Thermal magnetization of the spin-½ transverse-field Ising ferromagnet on the square lattice at T = 4

The infinite square lattice has a site at each integer (x,y). Bonds join sites that differ by (1,0) or (0,1). Each site has Pauli matrices X, Y, Z, and H is the sum of −XᵢXⱼ over bonds and −3 Zᵢ over sites. Bound ⟨Z₁⟩, where spin 1 is on the site at (0,0), in any equilibrium state at temperature T = 4 that has all of H's symmetries.

Bounds are rounded outwards (lower ones down, upper ones up), unless marked "about". Gaps come from the printed numbers.

In equilibrium no local operator a can lower the free energy, which gives the energy–entropy balance ⟨a†[H,a]⟩/T ≥ ⟨a†a⟩ ln(⟨a†a⟩/⟨aa†⟩). The right side is convex, and so at least its tangent (1 + t)⟨a†a⟩ − c⟨aa†⟩ whenever c ≥ eᵗ.

Number the nearby sites 2 = (1,0), 3 = (−1,0), 4 = (0,1), 5 = (0,−1), 6 = (2,0), 7 = (1,1), 8 = (1,−1). Then [H, X₁] = −6iY₁ and [H, Z₁] = 2iY₁X₂ + 2iY₁X₃ + 2iY₁X₄ + 2iY₁X₅, and so on. Symmetry, with complex conjugation, reduces the averages needed below to m₁ = ⟨Z₁⟩, m₂ = ⟨Z₁Z₂⟩, m₃ = ⟨X₁X₂⟩, m₄ = ⟨Y₁Y₂⟩, m₅ = ⟨Z₁X₂X₃⟩, m₆ = ⟨Z₁X₂X₄⟩, m₇ = ⟨X₂X₃⟩ and m₈ = ⟨X₂X₄⟩. Each inequality is scaled to whole numbers.

For a lower bound:
a = Z₂ + X₁X₂ + Z₁ has ⟨a†a⟩ = 3 + 2m₂, ⟨aa†⟩ = 3 + 2m₂ and ⟨a†[H,a]⟩ = 8m₁ + 4m₃ + 8m₄ − 4m₅ − 8m₆, and with t = 0, c = 1 gives 2m₁ + m₃ + 2m₄ − m₅ − 2m₆ ≥ 0.
a = X₂ + iY₂ + X₁ + Z₁X₂ has ⟨a†a⟩ = 4 − 2m₂ + 2m₃, ⟨aa†⟩ = 4 + 4m₁ + 2m₂ + 2m₃ and ⟨a†[H,a]⟩ = −12 + 12m₁ + 12m₂ + 4m₃ − 8m₄, and with t = −1/8, c = 23/26 gives −154 + 340m₁ + 339m₂ + 53m₃ − 104m₄ ≥ 0.
a = X₂ + iY₂ + X₁ + iY₁ has ⟨a†a⟩ = 4 − 4m₁ + 2m₃ + 2m₄, ⟨aa†⟩ = 4 + 4m₁ + 2m₃ + 2m₄ and ⟨a†[H,a]⟩ = −24 + 28m₁ − 4m₂ + 4m₃ − 12m₄ + 4m₅ + 8m₆, and with t = −1/4, c = 11/14 gives −82 + 184m₁ − 14m₂ + 15m₃ − 41m₄ + 14m₅ + 28m₆ ≥ 0.
a = Z₂ + iX₁Y₂ − iY₁X₂ − Z₁ has ⟨a†a⟩ = 4 − 4m₂ + 4m₃ + 4m₄, ⟨aa†⟩ = 4 − 4m₂ − 4m₃ − 4m₄ and ⟨a†[H,a]⟩ = 8 − 8m₂ + 32m₃ + 8m₄ + 8m₇ + 16m₈, and with t = 2, c = 15/2 gives 10 − 10m₂ − 17m₃ − 20m₄ + m₇ + 2m₈ ≥ 0.
Stationarity, ⟨[H, X₁Y₂]⟩ = 0, gives m₁ − 3m₃ + 3m₄ + m₅ + 2m₆ = 0.
Added with weights 286, 1, 13, 13, 104, these make −1090 + 3408m₁ + 27m₂ + m₃ − 13m₄ + 13m₇ + 26m₈ ≥ 0. As no m exceeds 1 in size, m₁ ≥ 505/1704, about 0.296.

For an upper bound:
a = X₂ − iY₂ has ⟨a†a⟩ = 2 + 2m₁, ⟨aa†⟩ = 2 − 2m₁ and ⟨a†[H,a]⟩ = 12 + 12m₁ + 8m₃, and with t = 2, c = 15/2 gives 6 − 9m₁ + m₃ ≥ 0.
As no m exceeds 1 in size, m₁ ≤ 7/9.

Imposing this for every a on k connected sites, at 12 equally spaced t up to ±2.2, with stationarity and positive density matrices on k + 1 sites, is a semidefinite program. Gaps are relative to the last interval's midpoint, 0.571.
k | shapes of k sites | unknown averages | m₁ ≥ | m₁ ≤ | gap | time
1 | 1 | 4 | 0.296 | 0.733 | 77% | 0.06 s
2 | 1 | 20 | 0.456 | 0.657 | 35% | 0.1 s
3 | 2 | 127 | 0.492 | 0.650 | 28% | 2 s

At k = 3, the range is [−0.966, 0.966] without the balance inequalities, [0.492, 0.966] with only the negative t, [0.351, 0.650] with only the positive t, and [0.488, 0.654] with four t up to ±1.8. Leaving out stationarity gives [0.469, 0.654]. At other temperatures, with the t spaced to suit, it is [0.177, 0.191] at T = 16, [0.322, 0.372] at T = 8, [0.618, 0.898] at T = 2 and [0.683, 0.966] at T = 1.